Two strictly correlated electrons in a nanocrystal of 11 cubes

In continuous space, the density ρ is constant on unit cubes, listed with their lowest corners: A (1,0,0) 0.1, B (1,1,0) 0.15, C (1,0,1) 0.25, D (0,1,1) 0.1, E (1,1,1) 0.15, F (2,0,2) 0.1, G (1,1,2) 0.25, H (2,1,2) 0.25, J (3,1,2) 0.2, K (2,2,2) 0.25, L (3,2,2) 0.2. Pairs at distance d repel with w = 1/d. V is the least mean repulsion of any plan, a joint distribution of the 2 positions with density ρ.

Bounds on V are rounded outwards (lower ones down, upper ones up). Gaps come from the printed numbers.

With ∫rρ = (4.3, 3, 4) and ∫r²ρ = 25.60, the mean d² of a pair is at most 2(25.60 − 43.49/2) = 7.71, which would need a fixed centre of mass. As w is falling and convex in d², V ≥ 0.360.

A plan on cell centres becomes a continuous one, with the same distances, when all particles slide together across their cells. This one gives V ≤ 0.433:
probability | cells | d² | repulsion, rounded
0.1 | AH | 6 | 0.408
0.15 | BH | 5 | 0.447
0.25 | CK | 6 | 0.408
0.1 | DF | 6 | 0.408
0.15 | EJ | 5 | 0.447
0.05 | GJ | 4 | 0.500
0.2 | GL | 5 | 0.447

For a lower bound, take any plan and round each coordinate up or down at random, independently and without bias, to a mesh of spacing h. That adds a variance of h²/6 on average, so if w″ ≤ κ the repulsion rises by at most κh²/6 for each pair and axis, or κh²/2 in all. Lowering 1/d to (3c² − d²)/(2c³) for d < c makes κ = 2/c³. Whatever the plan, each cell's weight goes equally to its corners, giving node occupations m. So for any potential u on the nodes, the rounded plan costs at least the mesh bound, Σmu + min(repulsion − Σu), minimized over all their configurations. For h = 1 and c = 2.7, with an optimal u rounded:
y = 0, z = 0, x = 1, 2: m = 0.0125, 0.0125; u = 0, 0.01
y = 1, z = 0, x = 1, 2: m = 0.03125, 0.03125; u = 0.034, 0.049
y = 2, z = 0, x = 1, 2: m = 0.01875, 0.01875; u = 0.024, 0.039
y = 0, z = 1, x = 1, 2: m = 0.04375, 0.04375; u = 0.052, 0.086
y = 1, z = 1, x = 0, 1, 2: m = 0.0125, 0.09375, 0.08125; u = 0.02, 0.1, 0.161
y = 2, z = 1, x = 0, 1, 2: m = 0.0125, 0.05, 0.0375; u = 0.024, 0.09, 0.151
y = 0, z = 2, x = 1, 2, 3: m = 0.03125, 0.04375, 0.0125; u = 0.072, 0.111, 0.096
y = 1, z = 2, x = 0, 1, 2, 3, 4: m = 0.0125, 0.09375, 0.125, 0.06875, 0.025; u = 0.035, 0.136, 0.213, 0.187, 0.075
y = 2, z = 2, x = 0, 1, 2, 3, 4: m = 0.0125, 0.0625, 0.1125, 0.1125, 0.05; u = 0.039, 0.151, 0.227, 0.191, 0.09
y = 3, z = 2, x = 2, 3, 4: m = 0.03125, 0.05625, 0.025; u = 0.13, 0.115, 0.051
y = 0, z = 3, x = 2, 3: m = 0.0125, 0.0125; u = 0.096, 0.082
y = 1, z = 3, x = 1, 2, 3, 4: m = 0.03125, 0.075, 0.06875, 0.025; u = 0.122, 0.187, 0.153, 0.06
y = 2, z = 3, x = 1, 2, 3, 4: m = 0.03125, 0.09375, 0.1125, 0.05; u = 0.126, 0.177, 0.143, 0.075
y = 3, z = 3, x = 2, 3, 4: m = 0.03125, 0.05625, 0.025; u = 0.101, 0.082, 0.031
Rounded down, Σmu is 0.2602 and the minimum is 0.0893, with particles at (2, 1, 2) and (4, 3, 3).

Finer meshes, with upper bounds from sliding plans across cells of side h (the best of which stands for V in gap/V), give
h | nodes | c | mesh bound | κh²/2, rounded up | V ≥ | V ≤ | gap/V | time
1 | 43 | 2.7 | 0.349 | 0.051 | 0.298 | 0.433 | 34% | 0.02 s
1/2 | 193 | 2.6 | 0.374 | 0.015 | 0.359 | 0.403 | 11% | 0.07 s
1/3 | 517 | 2.5 | 0.3811 | 0.0072 | 0.3739 | 0.3957 | 5.5% | 0.4 s
1/4 | 1081 | 2.5 | 0.3827 | 0.0040 | 0.3787 | 0.3935 | 3.8% | 2 s

Averages over the finest plan (uncertified):
one electron in | its partner's position | distance
A, around (1.5, 0.5, 0.5) | (2.2, 1.8, 2.5) | 2.6
B, around (1.5, 1.5, 0.5) | (2.3, 1.4, 2.7) | 2.5
C, around (1.5, 0.5, 1.5) | (2.7, 2.4, 2.5) | 2.6
D, around (0.5, 1.5, 1.5) | (2.9, 1.4, 2.3) | 2.6
E, around (1.5, 1.5, 1.5) | (3.3, 1.6, 2.8) | 2.5
F, around (2.5, 0.5, 2.5) | (2.0, 2.3, 1.9) | 2.3
G, around (1.5, 1.5, 2.5) | (3.2, 1.7, 1.8) | 2.5
H, around (2.5, 1.5, 2.5) | (1.2, 1.3, 0.8) | 2.6
J, around (3.5, 1.5, 2.5) | (1.2, 1.6, 1.9) | 2.5
K, around (2.5, 2.5, 2.5) | (1.7, 0.4, 1.6) | 2.6
L, around (3.5, 2.5, 2.5) | (1.5, 1.1, 2.0) | 2.6